Where the heavier nuclei go in HeH₄⁵⁺ as an uneven chain

Sites 1–5 are fixed on the z axis at 0, 1.4, 2.1, 3.15 and 4.55. Arrangement I has He on 1; II has He on 2; III has He on 3; IV has He on 4; V has He on 5. The other sites hold protons. An electron in ℝ³ has H = −½Δ − Σ Zᵢ/rᵢ in atomic units, Zᵢ being the 5 charges and rᵢ its distances to them. How do I, II, III, IV and V rank by the ground energy E, and by E + U with the nuclear repulsion U?

Bounds are rounded outwards (lower ones down, upper ones up). Differences and the percentage come from the printed bounds.

First, each one's point group, its repulsion, and the upper bound from an atomic orbital exp(−Zᵢrᵢ) on the best site:
I (C∞v): U = 1/0.7 + 1/1.05 + 3/1.4 + 1/1.75 + 2/2.1 + 1/2.45 + 3/3.15 + 2/4.55 is in [7.8477, 7.8478]. Site 1 feels the potential 1/1.4 + 1/2.1 + 1/3.15 + 1/4.55 ≈ 1.73, and gives E ≤ −3.71.
II (C∞v): U = 2/0.7 + 1/1.05 + 3/1.4 + 2/1.75 + 1/2.1 + 1/2.45 + 3/3.15 + 1/4.55 is in [9.1517, 9.1518]. Site 2 feels the potential 1/0.7 + 1/1.4 + 1/1.75 + 1/3.15 ≈ 3.03, and gives E ≤ −4.81.
III (C∞v): U = 2/0.7 + 2/1.05 + 2/1.4 + 1/1.75 + 2/2.1 + 2/2.45 + 2/3.15 + 1/4.55 is in [9.3853, 9.3854]. Site 3 feels the potential 1/0.7 + 1/1.05 + 1/2.1 + 1/2.45 ≈ 3.27, and gives E ≤ −5.01.
IV (C∞v): U = 1/0.7 + 2/1.05 + 3/1.4 + 2/1.75 + 1/2.1 + 1/2.45 + 3/3.15 + 1/4.55 is in [8.6755, 8.6756]. Site 4 feels the potential 1/1.05 + 1/1.4 + 1/1.75 + 1/3.15 ≈ 2.56, and gives E ≤ −4.49.
V (C∞v): U = 1/0.7 + 1/1.05 + 3/1.4 + 1/1.75 + 1/2.1 + 2/2.45 + 3/3.15 + 2/4.55 is in [7.7796, 7.7797]. Site 5 feels the potential 1/1.4 + 1/2.45 + 1/3.15 + 1/4.55 ≈ 1.66, and gives E ≤ −3.64.

By Lieb's monotonicity theorem, E can't fall if none of the 10 distances shrinks. No matching of equal nuclei does that for any two of I, II, III, IV and V.

Write E = −k²/2. Relative to −½Δ + k²/2, each k/rᵢ has the eigenvalue 1/n on the nth shell of Sturmians (hydrogen orbitals with exponent k) about its site. Raising these to 1/(N+1) past shell N can only strengthen the attraction, and dropping them only weaken it, so finite matrices enclose E (Birman–Schwinger). The table has these enclosures, and how many of the 10 pairs they order.
N | I | II | III | IV | V | by E | by E+U | time
2 | [−5.61, −2.83] | [−6.17, −3.67] | [−6.25, −3.82] | [−5.80, −3.34] | [−5.60, −2.70] | 0 | 0 | 60 ms
4 | [−4.35, −3.62] | [−5.26, −4.51] | [−5.37, −4.62] | [−4.88, −4.23] | [−4.28, −3.49] | 4 | 0 | 70 ms
6 | [−4.13, −3.89] | [−5.09, −4.82] | [−5.21, −4.98] | [−4.74, −4.52] | [−4.01, −3.77] | 8 | 5 | 0.1 s
8 | [−4.068, −3.972] | [−5.04, −4.93] | [−5.172, −5.080] | [−4.694, −4.608] | [−3.945, −3.844] | 10 | 8 | 0.2 s
12 | [−4.042, −4.011] | [−5.014, −4.981] | [−5.152, −5.124] | [−4.674, −4.646] | [−3.916, −3.883] | 10 | 10 | 0.3 s

With the best bounds above, the differences in E are II − III in [0.110, 0.171], IV − II in [0.307, 0.368], I − IV in [0.604, 0.663] and V − I in [0.095, 0.159]. So III < II < IV < I < V. The widest enclosure is 2.7% of the least difference between III and V, 1.208. The differences in E + U are V − I in [0.026, 0.091], IV − V in [0.104, 0.166], II − IV in [0.108, 0.170] and III − II in [0.062, 0.124]. So I < V < IV < II < III. I beats V although its nuclei repel more.